A moment bootstrap for the spinless t–V model on the ladder with decorated rungs at n = 1/2

Spinless fermions move on an infinite one-dimensional lattice with sites A, B and C in each cell. Each cell's bonds, with the far end's cell offset in brackets, are of two types:
  α (legs): A–A(1), C–C(1)
  β (rungs): A–B, B–C
Coordination numbers are 3 for A and C, and 2 for B.

  H = Σ_bonds [−t T_ij + V q_i q_j],

with T_ij = c†_i c_j + h.c. and q_i = n_i − ½. Here t = 1 and V = 1.5. There are n = 1/2 fermions per site, or 3/2 per cell, and e is the ground-state energy per site. Which families of operators raise the lower bound on e most?

Bounds on e are rounded outwards (lower ones down, upper ones up). Gaps and percentages come from the rounded bounds.

For any operators O_a, the matrix ⟨O_a† O_b⟩ is positive semidefinite. The expectation values (moments) of a ground state averaged over the symmetries of H, particle–hole included, obey this. So the least energy of all symmetric moments that do, and that have the given density, is a lower bound, which a sum of squares certifies. Sites are named by position, so B1 is site B of cell 1. The equations of motion
  [c(A1), H] = −[c(A0) + c(B1) + c(A2)] + 1.5 [q(A0) + q(B1) + q(A2)] c(A1),
  [c(B0), H] = −[c(A0) + c(C0)] + 1.5 [q(A0) + q(C0)] c(B0)
suggest which O to try.

Positive density matrices on single bonds, kept throughout, give e ≥ −1.8334. At that optimum the amplitudes g = ⟨c†_i c_j⟩ around site A have Σg² = 3 × 0.500² ≈ 0.750, above Pauli's limit ⟨n⟩(1 − ⟨n⟩) = 0.500 × 0.500 ≈ 0.250. Operators are taken from windows: those of radius 0 to 7, counted in bonds, around the sites A0 B0 C0 A1 C1 hold 5, 10, 16, 22, 28, 34, 40 and 46 sites. Taking as O every c_i and c†_i in the largest window gives −1.2393. With windows of radius 0, 1, 2, 3, 5 and 7 this bound is −1.4107, −1.2628, −1.2481, −1.2435, −1.2404 and −1.2393.

Upper bounds come from trial states. Uncorrelated sites, filled at random, have energy 0. A Hartree–Fock state in a doubled cell (densities that differ by up to 0.46 on equivalent sites) gives e ≤ −0.9074. Matrix-product states of bond dimension 16, 40 and 100 give e ≤ −0.9278, −0.9295 and −0.9297. A gap is the distance from a lower bound to −0.9297, relative to the energy 0.9297 gained over the uncorrelated sites.

Each round now tries every remaining family and keeps the best. One-site operators fill the window of radius 7, and the others that of radius 6, which has 50 bonds. Here a pair i, j is a bond; a triple i, j, k is any three connected sites; l is two bonds from i. Adjoints are included. The 6-site ρ is the density matrix of the sites A0 B0 C0 A1 B1 C1. A ground state also has ⟨[H, O]⟩ = 0, which is tried for number-conserving O of low degree whose equation needs no new moments. Trials above a size limit were skipped. Each entry is the rise of the rounded lower bound, in percent of the distance 0.3096 from −1.2393 to the upper bound, and 0 stands for anything under 0.05.
family | new moments at first | round 1 | round 2 | round 3 | round 4
{n_i, c†_i c_j} | 198 | 72.5 | 0.7 | 0.7 | kept
c_i c_j | 72 | 0 | 0 | 0 | 0
q_i c_j | 197 | 88.7 | kept | kept | kept
c_i c_j c_k | 108 | 0 | 0.3 | 0 | 0
c†_i c_l | 368 | 0 | 0 | 0 | not tried
c_i c_l | 191 | 0 | 0 | 0 | 0
q_i c_l | 485 | 0 | not tried | not tried | not tried
6-site ρ | 84 | 52.0 | 1.7 | kept | kept
⟨[H, O]⟩ = 0 | 0 | no equations | 0 | 0.1 | 0.1
Most of what {n_i, c†_i c_j} offered in round 1 is also supplied by q_i c_j. Most of what 6-site ρ offered in round 1 is also supplied by q_i c_j.

In the ladder each row adds to those above it. The last columns are some uncertified means at one optimum. Sums and limits use their unrounded values.
added | moments | largest matrix | seconds for this solve alone | lower bound | gap | T_ij on α | q_i q_j on α | T_ij on β | q_i q_j on β | Σg² | Pauli's limit
bonds only | 4 | 2 | <0.1 | −1.8334 | 97% | 1.000 | −0.250 | 1.000 | −0.250 | 0.750 | 0.250
c_i | 33 | 46 | <0.1 | −1.2393 | 33% | 0.472 | −0.250 | 0.637 | −0.250 | 0.213 | 0.250
q_i c_j | 230 | 146 | 0.4 | −0.9646 | 3.8% | 0.422 | −0.125 | 0.598 | −0.160 | 0.179 | 0.250
6-site ρ | 300 | 146 | 0.6 | −0.9593 | 3.2% | 0.427 | −0.125 | 0.592 | −0.156 | 0.179 | 0.250
{n_i, c†_i c_j} | 482 | 147 | 1 | −0.9570 | 2.9% | 0.432 | −0.119 | 0.595 | −0.153 | 0.182 | 0.250
⟨[H, O]⟩ = 0 | 482 | 147 | 1 | −0.9566 | 2.9% | 0.429 | −0.118 | 0.602 | −0.152 | 0.183 | 0.250
all the others at once | 2039 | 319 | 21 | −0.9471 | 1.9% | 0.428 | −0.110 | 0.603 | −0.150 | 0.182 | 0.250

From the bound −0.9566 after round 4, leaving out c_i costs 0.0457; q_i c_j costs 0.0328; 6-site ρ costs 0.0055; {n_i, c†_i c_j} costs 0.0025; ⟨[H, O]⟩ = 0 costs 0.0004.

The gap 0.0174 of the best bound splits among the terms of H by the difference of their uncertified means:
term | coefficient per site | mean in the bound | in the best trial state | part of the gap
T_ij on α bonds | −2/3 | 0.42775 | 0.43077 | −0.00201
q_i q_j on α bonds | 1 | −0.11047 | −0.09394 | 0.01653
T_ij on β bonds | −2/3 | 0.60281 | 0.61306 | −0.00683
q_i q_j on β bonds | 1 | −0.14954 | −0.13992 | 0.00962
These approximate parts add up to 0.01731.

Result: −0.9471 ≤ e ≤ −0.9297, a gap of 1.9%. The best mean-field energy found, −0.9074, is too high by 0.0223 to 0.0397.